The order of the low levels of He₃H⁵⁺ (triangle with a long tail, R = 1.25 bohr)

Two electrons move in the continuum around fixed nuclei: He(1), He(2) and H form an equilateral triangle of side R, and He(3) is a distance 2R beyond H, on the line from the triangle's centre, where R = 1.25. In atomic units Ĥ = h₁ + h₂ + 1/r₁₂, with h = −∇²/2 − 2/r_He(1) − 2/r_He(2) − 1/r_H − 2/r_He(3). Energies omit the nuclear repulsion, 2·2/1.25 + 4/1.25 + 2/2.5 + 2·4/3.637 ≈ 9.400. The point group is C2v, with He(1) at (0, 0.63, −1.18), He(2) at (0, −0.63, −1.18), H at (0, 0, −0.10) and He(3) at (0, 0, 2.40). Levels are numbered 1¹A₁, 2¹A₁, … in each sector. How much of their order can be proved?

Bounds are rounded outwards (lower ones down, upper ones up). Gaps come from the printed numbers.

The states of h below −1.48 are counted by the eigenvalues above 1 of its Birman–Schwinger kernel. Expanding that in 1540 Sturmians, with a bound on the rest, shows that eigenvalue number 18 is at most 0.976, so there are only 17: 8×a₁ + 4×b₂ + 4×b₁ + a₂. Gaussian orbitals |i⟩ approximate those, and 4×a₁ + a₂ + 2×b₂ + 2×b₁ more allow for correlation. Bounds on their residuals prove h ≥ Σ eᵢ|i⟩⟨i| − 1.48(1 − P), where P projects on all 26. These are the main ones used below, with their radius about the centre of charge, their mean inverse distance from each kind of centre (which shows where they sit) and their e:

orbital | √⟨r²⟩ | ⟨1/r_He(1)⟩ | ⟨1/r_H⟩ | ⟨1/r_He(3)⟩ | e
1a₁ | 1.34 | 1.48 | 0.98 | 0.29 | −5.442
1b₂ | 1.54 | 1.50 | 0.77 | 0.28 | −4.067
2a₁ | 2.11 | 0.43 | 0.70 | 1.44 | −3.590
3a₁ | 1.80 | 0.67 | 1.09 | 0.93 | −3.351
1b₁ | 1.7 | 0.75 | 0.72 | 0.30 | −2.851
4a₁ | 2.3 | 0.62 | 0.59 | 0.36 | −2.395
2b₂ | 2.0 | 0.54 | 0.61 | 0.42 | −2.237
5a₁ | 2.2 | 0.65 | 0.60 | 0.34 | −2.081
2b₁ | 2.3 | 0.43 | 0.51 | 0.47 | −2.044

Without repulsion a configuration has its bare energy, the sum of its e. A state with an electron outside P is only known to lie above −5.442 − 1.48 = −6.922, a ceiling on every bound from these orbitals. Bazley's projection restores part of the repulsion: by Cauchy–Schwarz, 1/r₁₂ is at least the operator that is (Q r₁₂ Q)⁻¹ on a set Q of configurations and 0 elsewhere, so that replacement lowers every level. Here Q holds all 676 products, and the true Ĥ in the same space gives upper bounds (21 s). Each gap is relative to the level's distance below the one-electron ion at −5.441.

level | leading configuration (uncertified) | its bare energy | lower | upper | gap
1¹A₁ | (1a₁)² 97% | −5.442 − 5.442 = −10.884 | −9.852 | −9.791 | 1.4%
1³B₂ | 1a₁ 1b₂ 99% | −5.442 − 4.067 = −9.509 | −8.794 | −8.777 | 0.51%
1³A₁ | 1a₁ 2a₁ 87% | −5.442 − 3.590 = −9.032 | −8.691 | −8.686 | 0.15%
2¹A₁ | 1a₁ 2a₁ 83% | −5.442 − 3.590 = −9.032 | −8.685 | −8.679 | 0.19%
1¹B₂ | 1a₁ 1b₂ 95% | −5.442 − 4.067 = −9.509 | −8.367 | −8.265 | 3.6%
2³A₁ | 1a₁ 3a₁ 86% | −5.442 − 3.351 = −8.793 | −8.189 | −8.170 | 0.70%
3¹A₁ | 1a₁ 3a₁ 78% | −5.442 − 3.351 = −8.793 | −8.048 | −7.994 | 2.1%
1³B₁ | 1a₁ 1b₁ 97% | −5.442 − 2.851 = −8.293 | −7.664 | −7.650 | 0.63%
1¹B₁ | 1a₁ 1b₁ 92% | −5.442 − 2.851 = −8.293 | −7.569 | −7.539 | 1.4%
3³A₁ | 1a₁ 4a₁ 98% | −5.442 − 2.395 = −7.837 | −7.332 | −7.313 | 1.0%
2¹B₂ | 1b₂ 2a₁ 84% | −4.067 − 3.590 = −7.657 | −7.330 | −7.324 | 0.32%
2³B₂ | 1b₂ 2a₁ 87% | −4.067 − 3.590 = −7.657 | −7.328 | −7.323 | 0.27%
4¹A₁ | 1a₁ 4a₁ 91% | −5.442 − 2.395 = −7.837 | −7.275 | −7.221 | 3.0%
5¹A₁ | (1b₂)² 76% | −4.067 − 4.067 = −8.134 | −7.253 | −7.194 | 3.4%
3³B₂ | 1a₁ 2b₂ 93% | −5.442 − 2.237 = −7.679 | −7.239 | −7.223 | 0.90%
3¹B₂ | 1a₁ 2b₂ 83% | −5.442 − 2.237 = −7.679 | −7.228 | −7.208 | 1.1%
2³B₁ | 1a₁ 2b₁ 92% | −5.442 − 2.044 = −7.486 | −7.096 | −7.082 | 0.85%
2¹B₁ | 1a₁ 2b₁ 88% | −5.442 − 2.044 = −7.486 | −7.082 | −7.061 | 1.3%
4³A₁ | 1a₁ 5a₁ 89% | −5.442 − 2.081 = −7.523 | −7.008 | −6.975 | 2.2%

The same calculation puts every other level at −6.971 or above, so exactly 10·1 + 9·3 = 37 states lie lower, counting each level's spin and spatial degeneracy. The proved order is 1¹A₁ < 1³B₂ < 1³A₁ < 2¹A₁ < 1¹B₂ < 2³A₁ < 3¹A₁ < 1³B₁ < 1¹B₁ < {3³A₁, 2¹B₂, 2³B₂} < {4¹A₁, 5¹A₁, 3³B₂, 3¹B₂} < {2³B₁, 2¹B₁} < 4³A₁, with overlapping enclosures in braces. Repulsion puts 2³B₂ below 5¹A₁, although 1b₂ 2a₁ starts 0.477 above (1b₂)².

Separate Temple–Lehmann bounds with correlated Gaussians narrow 1¹A₁ to [−9.7968734, −9.7968423], 1³B₂ to [−8.7790141, −8.7789955], 1³A₁ to [−8.686706, −8.686556], 2¹A₁ to [−8.68012, −8.67997] and 3¹A₁ to [−8.00342, −8.00299].

Where one configuration makes up at least half of both a triplet and a singlet of the same symmetry, the best of these enclosures test Hund's rule. The means are those of the pure configuration in each spin:

configuration | levels | ⟨r₁₂⟩ | ⟨1/r₁₂⟩ | singlet − triplet | lower level
1a₁ 1b₂ | 1³B₂, 1¹B₂ | 1.52, 0.991 | 0.747, 1.37 | [0.4119955, 0.5140141] | triplet
1a₁ 2a₁ | 1³A₁, 2¹A₁ | 2.92, 2.84 | 0.411, 0.478 | [0.006436, 0.006736] | triplet
1a₁ 3a₁ | 2³A₁, 3¹A₁ | 2.23, 2.04 | 0.581, 0.767 | [0.16658, 0.18601] | triplet
1a₁ 1b₁ | 1³B₁, 1¹B₁ | 1.73, 1.53 | 0.673, 0.842 | [0.081, 0.125] | triplet
1a₁ 4a₁ | 3³A₁, 4¹A₁ | 2.18, 2.12 | 0.541, 0.658 | [0.038, 0.111] | triplet
1b₂ 2a₁ | 2³B₂, 2¹B₂ | 3.02, 3.00 | 0.398, 0.425 | [−0.007, 0.004] | undecided
1a₁ 2b₂ | 3³B₂, 3¹B₂ | 2.42, 2.40 | 0.491, 0.536 | [−0.005, 0.031] | undecided
1a₁ 2b₁ | 2³B₁, 2¹B₁ | 2.75, 2.74 | 0.430, 0.453 | [0.000, 0.035] | undecided